Weighted Anderson clusters for the spin-½ Heisenberg bond-alternating chain

Each cell n ∈ ℤ has spins aₙ and bₙ of length ½ (ħ = 1), and

H = Σₙ [aₙ·bₙ + 0.75 bₙ·aₙ₊₁].

Bound the ground-state energy per cell, e, by sharing each coupling among its copies in a finite cluster, equally and then optimally.

Gaps and percentage ranges come from the printed, rounded bounds, and the ranges are rounded outwards (lower ends down, upper ends up).

If the translates of K add up to H, then e is at least K's lowest level. All bounds are verified and rounded outwards. On the consecutive sites a₁, b₁, a₂, equal shares give

K = a₁·b₁ + (3/4) b₁·a₂.

For total spin ½, with a₁ + b₁ of length 0 or 1, the matrix is [[−3/4, 3√3/16], [3√3/16, −1/8]]. The sectors of K begin at −(7 + 2√13)/16 ≈ −0.8882 for total spin ½ (2 multiplets) and 0.4375 for 3/2 (1). So e ≥ −0.889.

On the consecutive sites a₁, b₁, a₂, b₂, a₃ (written a₁…a₃), equal shares give

K = (1/2) (a₁·b₁ + a₂·b₂) + (3/8) (b₁·a₂ + b₂·a₃).

The sectors of K begin at −0.861 for total spin ½ (5 multiplets), −0.356 for 3/2 (4) and 0.4375 for 5/2 (1). So e ≥ −0.861.

The lowest multiplet has ⟨a₁·b₁⟩ = −0.68 and ⟨a₂·b₂⟩ = −0.53; ⟨b₁·a₂⟩ = −0.24 and ⟨b₂·a₃⟩ = −0.44. To first order, moving part of a positive coupling to a copy with a higher mean raises the level. Optimizing and rounding gives

K = 0.25 a₁·b₁ + 0.75 a₂·b₂ + 0.5 b₁·a₂ + 0.25 b₂·a₃.

The sectors of K begin at −0.839 for total spin ½, −0.574 for 3/2 and 0.4375 for 5/2. So e ≥ −0.839. This cluster's −0.838 in the table below uses the shares before rounding.

Matrix-product states of bond dimension χ give e ≤ −0.780 (χ = 2), −0.81579 (χ = 4) and −0.81632 (χ = 8 to 48). For 14 of the 24 clusters tried, picked by their results, the table has the lower bound with equal shares, that level's total spin, and the bound with optimized shares. A gap is the distance to −0.81632 as a fraction of |e| ≈ 0.81632.

cluster | spins | states | equal shares | total spin | gap | optimized | gap | time
a₁b₁a₂ | 3 | 8 | −0.889 | ½ | 8.9% | −0.889 | 8.9% | 0.01 s
a₁…b₂ | 4 | 16 | −0.889 | 0 | 8.9% | −0.889 | 8.9% | 0.01 s
a₁…a₃ | 5 | 32 | −0.861 | ½ | 5.5% | −0.838 | 2.7% | 0.03 s
b₁…a₄ | 6 | 64 | −0.851 | 0 | 4.2% | −0.838 | 2.7% | 0.02 s
a₁…a₄ | 7 | 128 | −0.848 | ½ | 3.9% | −0.8242 | 0.97% | 0.05 s
b₁…a₅ | 8 | 256 | −0.838 | 0 | 2.7% | −0.8242 | 0.97% | 0.08 s
a₁…a₅ | 9 | 512 | −0.841 | ½ | 3.0% | −0.8195 | 0.39% | 0.1 s
b₁…a₆ | 10 | 1024 | −0.832 | 0 | 1.9% | −0.8195 | 0.39% | 0.3 s
a₁…a₆ | 11 | 2048 | −0.836 | ½ | 2.4% | −0.8178 | 0.18% | 0.3 s
b₁…b₆ | 11 | 2048 | −0.836 | ½ | 2.4% | −0.8178 | 0.18% | 0.3 s
b₁…a₇ | 12 | 4096 | −0.829 | 0 | 1.6% | −0.8178 | 0.18% | 0.5 s
a₁…a₇ | 13 | 8192 | −0.833 | ½ | 2.0% | −0.81702 | 0.086% | 0.8 s
a₁…b₇ | 14 | 16384 | −0.831 | 0 | 1.8% | −0.81702 | 0.086% | 4 s
b₁…a₈ | 14 | 16384 | −0.828 | 0 | 1.4% | −0.81699 | 0.082% | 4 s

So −0.81699 ≤ e ≤ −0.81632. The lower bound comes from the row b₁…a₈, by a separate certificate that is not printed. Optimized, a₁…a₄ already beats the −0.828 of 14 spins with equal shares. On b₁…b₆ optimizing gains 0.0182. With the rest kept equal, reweighting aₙ·bₙ alone recovers 69% of the unrounded gain; bₙ·aₙ₊₁ alone, 52% (separate gains need not add up).

On b₁…a₈, the rounded shares below, listed from left to right, prove e ≥ −0.81709. This cluster's −0.81699 in the table above uses the shares before rounding. At the optimum, some state of the lowest level gives all copies of a term one mean. The means are uncertified.

term | copies' means at equal shares | new shares | common mean at the optimum | trial state
aₙ·bₙ | −0.58, −0.66, −0.68, −0.68, −0.66, −0.58 | 0.06, 0.17, 0.27, 0.27, 0.17, 0.06 | −0.658 | −0.663
bₙ·aₙ₊₁ | −0.38, −0.22, −0.18, −0.18, −0.18, −0.22, −0.38 | 0.02, 0.09, 0.16, 0.21, 0.16, 0.09, 0.02 | −0.212 | −0.205

The classical energy is −0.4375, so fluctuations deepen it by 86.5 to 86.8%. Linear spin-wave theory gives −0.7612, above [−0.81699, −0.81632].

With coupling J on bₙ·aₙ₊₁, the cluster a₁…a₃ has these rounded best shares. The upper bounds use χ ≤ 16.

J | equal-share bound | shares of aₙ·bₙ | bₙ·aₙ₊₁ | e ≥ | e ≤
0.375 | −0.7734 | 0.1, 0.9 | 0.2, 0.175 | −0.7666 | −0.7645
1.125 | −1.028 | 0.4, 0.6 | 0.8, 0.325 | −0.998 | −0.955
1.5 | −1.252 | 0.5, 0.5 | 1.25, 0.25 | −1.225 | −1.201
2.25 | −1.764 | 0.5, 0.5 | 2, 0.25 | −1.7429 | −1.7345